How a potential on C3 polarizes the rest of acrylonitrile

Acrylonitrile, C₃H₃N, is the planar all-trans zigzag CH₂–CH(CN), numbered 1 to 2 in that order, with C3–N4 on C2. Its chain bonds lie in the yz plane at ±30° to +y, with the even atoms towards +z, and all its angles are 120° (180° at a triple bond), with the zigzag continued by the CN on C2. It has C1–C2 = 1.34, C2–C3 = 1.43, C3–N4 = 1.16 and C–H = 1.09 Å. Ĥ is the Coulomb Hamiltonian of 4 π electrons (24 more are frozen) in 4 orbitals: π₁² π₂² of Hartree–Fock (RHF) in cc-pVDZ, and the 2 virtual π combinations closest to the STO-3G space. Its rounded integrals define a finite-basis problem, not the continuum one. Energies are in Eh, with totals counted from E(RHF) = −169.780 Eh. The Fock levels are π₁ −0.516 (40% on C3), π₂ −0.393 (36% on C1), π₃ 0.186 (46% on C1) and π₄ 0.403 (42% on C3). Percentages are uncertified weights of orbitals on atoms and, below, of vectors in excitations i → a of the RHF determinant (only the largest are listed).

ψ is the lowest of 20 ¹A′ states (in Cs), with energy E₀. Let O_b be the number of π electrons on atom b, in Löwdin-orthogonalized projections of the valence STO-3G functions. Adding −εO_a to Ĥ, where a is C3, changes ⟨O_b⟩ by εR_b to first order. Bound R_b, first when b is N4. Bounds are rounded outwards. Widths are taken from the printed bounds; other table entries, intermediate steps and diagnostics use unrounded values.

As an exception, the self-response's ratio to the uncoupled one comes from the printed numbers. Its range is rounded outwards.

R_b = 2⟨f|K⁻¹|g⟩, where K = Ĥ − E₀, and f and g are the parts of O_aψ and O_bψ orthogonal to ψ. An untimed diagonalization, then verified, supplies ψ and the gap in K ⪰ Δ for each symmetry in which f has a part:
symmetry | states | lowest state | Δ | f consists of | ‖f‖ | ‖g‖ | ⟨f, g⟩
¹A′ | 19 | 29% π₁ → π₃ | 0.389 | 69% π₁ → π₄ and 15% π₁ → π₃ | 0.5935 | 0.576 | −0.3082

For any x and y, with residuals r = f − Kx and s = g − Ky, J = ⟨f, y⟩ + ⟨x, s⟩ is off by ⟨r|K⁻¹|s⟩. As ‖2K⁻¹ − 1/Δ‖ ≤ 1/Δ, R_b lies in 2J + (⟨r, s⟩ ± ‖r‖‖s‖)/Δ (Barnsley–Robinson). With x = y = 0 this is (−0.3082 ± 0.5935×0.5760)/0.389 ≈ [−1.68, 0.09]. Taking x = f/ω, with f's mean excitation energy ω = 0.649, and y likewise, gives −0.9972 + (−0.006340 ± 0.07405×0.1001)/0.389 ≈ [−1.033, −0.994]. Later rows make J stationary in larger spaces: the span of O_cψ over all atoms c, or excitations of the determinant. Widths are relative to the uncertified R_b = −1.02.
x and y | dimension | ms | 2J | centre shift | ± | R_b | relative width | R_a
x = y = 0 | 0 | 0.4 | 0 | −0.792 | 0.879 | [−1.68, 0.09] | 174% | [0.00, 1.82]
x ∝ f, y ∝ g | 1 | 0.4 | −0.9972 | −0.0163 | 0.0191 | [−1.033, −0.994] | 3.8% | [1.085, 1.114]
span of all O_cψ | 3 | 0.7 | −1.012 | −0.0068 | 0.0072 | [−1.027, −1.011] | 1.6% | [1.097, 1.111]
singles | 4 | 0.4 | −0.939 | −0.133 | 0.151 | [−1.23, −0.92] | 30% | [1.01, 1.32]
up to doubles | 14 | 0.5 | −0.947 | −0.127 | 0.128 | [−1.21, −0.94] | 26% | [1.02, 1.30]
up to triples | 18 | 0.5 | −1.02075 | −0.00065 | 0.00065 | [−1.0221, −1.0207] | 0.14% | [1.10551, 1.10640]

The 3 vectors made from the correlated ψ give an interval 17 times narrower than the 14 excitations of the determinant.

For all atoms, beside the uncertified sum over uncoupled RHF orbitals:
b | bonds from C3 | ⟨f, g⟩ | uncoupled | x ∝ f, y ∝ g | span of all O_cψ | up to triples | first of all the trial spaces to fix the sign
C3 | 0 | 0.3523 | 1.184 | [1.085, 1.114] | [1.097, 1.111] | [1.10551, 1.10640] | x ∝ f, y ∝ g
C2 | 1 | −0.0485 | −0.054 | [−0.149, −0.106] | [−0.141, −0.127] | [−0.13463, −0.13387] | x ∝ f, y ∝ g
N4 | 1 | −0.3082 | −1.137 | [−1.033, −0.994] | [−1.027, −1.011] | [−1.0221, −1.0207] | x ∝ f, y ∝ g
C1 | 2 | 0.0043 | 0.007 | [0.023, 0.063] | [0.042, 0.057] | [0.0491, 0.0503] | x ∝ f, y ∝ g

The signs provably alternate with the number of bonds. By the best bounds on R_a, the self-response is 0.93 to 0.94 times the uncoupled one.